Bounds along a uniform stretch of Li₂H₂⁶⁺ (square)

Two electrons move in the continuum around fixed nuclei: Li(1), H(1), Li(2) and H(2) go round a square of side R. In atomic units Ĥ = h₁ + h₂ + 1/r₁₂ + 19.0710…/R, with h = −∇²/2 − 3/r_Li(1) − 1/r_H(1) − 3/r_Li(2) − 1/r_H(2), and the last term of Ĥ is the Coulomb energy among the centres. The point group is D2h, with Li(1) at (0.71, 0, 0)R, H(1) at (0, 0.71, 0)R, Li(2) at (−0.71, 0, 0)R and H(2) at (0, −0.71, 0)R. Enclose the lowest singlet and triplet at R = 0.8, 1.25 and 2, and the two-electron levels between those sizes.

Bounds are rounded outwards (lower ones down, upper ones up), with a²L rounded down and the tangents' coefficients up. Gaps come from the printed numbers.

Certified lower bounds on the lowest few levels of h are:

R | 1ag | 1b₃u | 2ag | 1b₂u | 1b₁u
0.8 | −10.532 | −8.653 | −4.486 | −5.980 | −5.273
1.25 | −8.110 | −7.638 | −4.734 | −4.880 | −4.270
2 | −6.598 | −6.564 | −4.048 | −3.715 | −3.275

The electrons' repulsion is positive, so filling those levels gives a lower bound, called bare. Bazley's bound restores part of the repulsion, by the Cauchy–Schwarz inequality 1/r₁₂ ≥ (Q r₁₂ Q)⁻¹ on a set Q of orbital pairs. Correlated Gaussians give the upper bound. If that lies below Bazley's bound ρ on the next level of the same symmetry (or a later one, if several are treated together), their residual, weighted by the inverse kinetic energy, gives a third lower bound (Temple and Lehmann). The lowest singlet has no node and so is totally symmetric, while for other spins the lower bounds are taken over every symmetry and Gaussians are tried in the likeliest. The leading configurations' weights are uncertified. These first tables omit the Coulomb energy among the centres, and give in brackets the gap to the upper bound as a share of the trial function's mean electron repulsion W.

R | lowest singlet found | W | bare | Bazley | ρ | best enclosure
0.8 | ¹Ag (1ag)² 97% | 1.347 | −21.064 | −19.668 (4.3%) | −13.991 (above two levels) | [−19.610249, −19.610219] (0.0022%)
1.25 | ¹Ag (1ag)² 82%, (1b₃u)² 16% | 0.745 | −16.220 | −15.318 (3.1%) | −11.837 (above two levels) | [−15.294927, −15.294900] (0.0036%)
2 | ¹Ag (1ag)² 53%, (1b₃u)² 47% | 0.364 | −13.196 | −12.800 (2.5%) | −11.63 | [−12.7908994, −12.7908773] (0.0061%)

R | lowest triplet found | W | bare | Bazley | ρ | best enclosure
0.8 | ³B₃u 1ag 1b₃u over 99% | 0.932 | −19.185 | −18.246 (1.3%) | −13.379 | [−18.2339521, −18.2339208] (0.0034%)
1.25 | ³B₃u 1ag 1b₃u over 99% | 0.612 | −15.748 | −15.130 (1.8%) | −11.616 | [−15.1189247, −15.1189056] (0.0031%)
2 | ³B₃u 1ag 1b₃u over 99% | 0.363 | −13.162 | −12.799 (2.5%) | −10.04 | [−12.78983642, −12.78982957] (0.0019%)

R | triplet − singlet with Bazley's bounds | with the best
0.8 | [1.364219, 1.4340792] | [1.3762669, 1.3763282]
1.25 | [0.164900, 0.1990944] | [0.1759753, 0.1760214]
2 | [−0.0081227, 0.01017043] | [0.00104088, 0.00106983]

Scaling lengths by R turns R²Ĥ into a kinetic energy plus R times a fixed potential, so for the total energy R²E is concave. At each size a, adding the centres' unrounded energy gives totals L ≤ E ≤ U. Chords of a²L bound R²E from below, and the trial function, of kinetic energy T, gives the tangent a²T + a(U − T)R from above. U is raised by 0.0001, which covers the rounding of T for R ≥ a/2.

a | singlet [L, U] | T | a²L | tangent | halfway to the next size
0.8 | [4.2285, 4.2288] | 7.8927 | 2.7062 | 5.0514 − 2.9311R | E(1.025) ∈ [1.25, 1.95]
1.25 | [−0.0381, −0.0379] | 7.9299 | −0.0596 | 12.3905 − 9.9597R | E(1.625) ∈ [−2.5, −1.4]
2 | [−3.2554, −3.2552] | 8.9179 | −13.0216 | 35.6716 − 24.3462R | —

a | triplet [L, U] | T | a²L | tangent | halfway to the next size
0.8 | [5.6048, 5.6051] | 10.6216 | 3.5870 | 6.7979 − 4.0132R | E(1.025) ∈ [1.80, 2.56]
1.25 | [0.1379, 0.1381] | 9.0038 | 0.2154 | 14.0685 − 11.0821R | E(1.625) ∈ [−2.43, −1.49]
2 | [−3.2544, −3.2541] | 8.9323 | −13.0176 | 35.7292 − 24.3728R | —